Certified bond orders and charges of a C₉H₉ cation with one pentagon in the Pariser–Parr–Pople model

The neutral parent is C₉H₉, with the SMILES [CH2]C(=C)C1=CC=CC1=C. Its nine carbons, numbered in that order, have one π orbital each, and the nine bonds are 1–2–3, 4–5–6–7–8–9, 2–4 and 4–8. The Hamiltonian is H = −t Σ hᵢⱼ + U Σ nᵢ↑nᵢ↓ + Σ Vᵢⱼ(nᵢ − 1)(nⱼ − 1), where hᵢⱼ = Σσ (c†ᵢσ cⱼσ + h.c.) hops along a bond. Here t = 2.4 eV and U = 11.26 eV. The geometry is idealized as flat, with bonds of 1.4 Å, regular rings, radial bonds from the rings and 120° angles in the chains; 1–2–4–5 is trans. The last sum has each pair of atoms once. At r Å apart, Vᵢⱼ is Ohno's form U/√(1 + (Ur/14.4)²) rounded to 0.01 eV, which at the shortest distances gives 7.59 eV at 1.40 Å, 5.54 eV at 2.265 Å and 5.25 eV at 2.425 Å.

Consider the lowest state of this finite lattice model with eight π electrons and total spin S = Sᶻ = 0, or the equal mixture if there are several. We bound its expectation values of 12 local operators X, such as h₈₉, n₄, n₃↑n₃↓ and S₈·S₉. A bond's order is ⟨hᵢⱼ⟩/2.

Bounds are rounded outwards (lower ones down, upper ones up, after a tiny safety margin that can shift even round values). Ratios and percentages come from the printed numbers.

The Hückel levels are −5.491, −3.695, −2.400, −1.239, 0, 0.575, 3.018, 4.101 and 5.130 eV, so eight free electrons close a shell below a gap of 1.239 eV. Atom by atom, the frontier orbitals are (0.29, 0.15, 0.29, −0.51, −0.39, 0.31, 0.55, −0.03, −0.05) at −1.239 eV and (0.71, 0, −0.71, 0, 0, 0, 0, 0, 0) at 0 eV. A Lanczos vector of spin 0 over 15,876 determinants shows that the lowest singlet has ⟨H⟩ ≤ −19.8696 eV, against −18.9266 eV for the best determinant found, a correlation energy of 0.9430 eV. So that singlet's ⟨X⟩ lies between the least and greatest values over all moments that obey its ceiling on ⟨H⟩, make ⟨A†B⟩ a positive semidefinite matrix, and have ⟨A†Z⟩ = 0 for Z = Σnᵢ − 8 and the total Sᶻ and S⁺. They are also invariant under spin rotations. A and B run over 1, cᵢσ, nᵢ, nᵢ↑nᵢ↓, cᵢ↑cᵢ↓ and the spins Sᵢ and the families below, together with adjoints, spin-rotated images and i ↔ j.

level | added | moments | ⟨H⟩ ≥ | room under the ceiling | room/correlation energy | seconds for all X
1 | nᵢ↓cᵢ↑ on the 9 atoms | 378 | −23.7305 | 3.8609 | 409% | 2.9
2 | c†ᵢσ cⱼσ′ and cᵢσ cⱼσ′ on the 9 bonds | 810 | −21.8321 | 1.9625 | 208% | 13
3 | Sᶻᵢcⱼ↑ + S⁻ᵢcⱼ↓ on the 9 bonds; nᵢcⱼ↑ on the 9 bonds | 1710 | −20.9940 | 1.1244 | 119% | 83
4 | stationarity conditions, ⟨[H, A†B]⟩ = 0, true of any eigenstate, for A and B of the form cᵢ↑ or nᵢ↓cᵢ↑ | 1845 | −20.9927 | 1.1231 | 119% | 100

Each end of each interval on ⟨X⟩ has its own verified certificate.

X | free electrons | level 1 | level 2 | level 3 | level 4 | trial state
h₁₂ | 1.301 | [−0.72, 2.01] | [−0.12, 1.92] | [0.218, 1.813] | [0.222, 1.773] | 1.155
h₂₃ | 1.301 | [−0.72, 2.00] | [−0.11, 1.92] | [0.237, 1.817] | [0.241, 1.764] | 1.185
h₂₄ | 0.757 | [−0.81, 1.92] | [−0.30, 1.68] | [−0.024, 1.529] | [−0.024, 1.524] | 0.865
h₄₈ | 0.827 | [−0.91, 1.93] | [−0.25, 1.71] | [−0.043, 1.530] | [−0.028, 1.522] | 0.693
h₈₉ | 1.535 | [−0.46, 2.01] | [0.19, 1.96] | [0.552, 1.914] | [0.553, 1.874] | 1.579
h₈₉ − h₄₈ | 0.708 | [−1.89, 2.51] | [−1.18, 1.93] | [−0.700, 1.731] | [−0.692, 1.670] | 0.886
n₃ | 0.513 | [−0.01, 1.64] | [0.06, 1.39] | [0.165, 1.239] | [0.346, 1.079] | 0.600
n₄ | 1.074 | [0.09, 1.87] | [0.30, 1.67] | [0.449, 1.551] | [0.576, 1.381] | 1.169
n₃↑n₃↓ | 0.066 | [−0.01, 0.68] | [−0.01, 0.43] | [−0.001, 0.299] | [−0.001, 0.237] | 0.022
n₄↑n₄↓ | 0.289 | [−0.01, 0.88] | [−0.01, 0.71] | [0.001, 0.605] | [0.009, 0.506] | 0.307
S₄·S₈ | −0.064 | [−0.71, 0.71] | [−0.55, 0.26] | [−0.417, 0.134] | [−0.417, 0.133] | −0.060
S₈·S₉ | −0.221 | [−0.74, 0.74] | [−0.65, 0.20] | [−0.575, 0.042] | [−0.561, 0.038] | −0.356

No level proves that bond 8–9 has a higher order than 4–8, that the interaction lowers ⟨n₃↑n₃↓⟩, that the interaction lowers ⟨S₈·S₉⟩, that atom 4 has a negative π charge or that atom 3 has a positive π charge, as in the trial state. Subtracting level 4's intervals of h₈₉ and h₄₈ would give [−0.969, 1.902], 1.22 times as wide as bounding the difference itself. Stationarity narrows the intervals by 0.2% for S₄·S₈ up to 32% for n₃.

A worse trial state raises the ceiling. At level 3 the interval for h₄₈ then grows like this:

ceiling raised by | room | interval | width/√room
0 | 1.1244 | [−0.043, 1.530] | 1.5
1 | 2.1244 | [−0.414, 1.740] | 1.5
3 | 4.1244 | [−0.933, 1.939] | 1.4
20 | 21.1244 | [−2.001, 2.001] | 0.87

From the first row to the third, the width goes as the room to the power 0.46, near the ½ expected if the least energy at fixed ⟨X⟩ is quadratic in ⟨X⟩.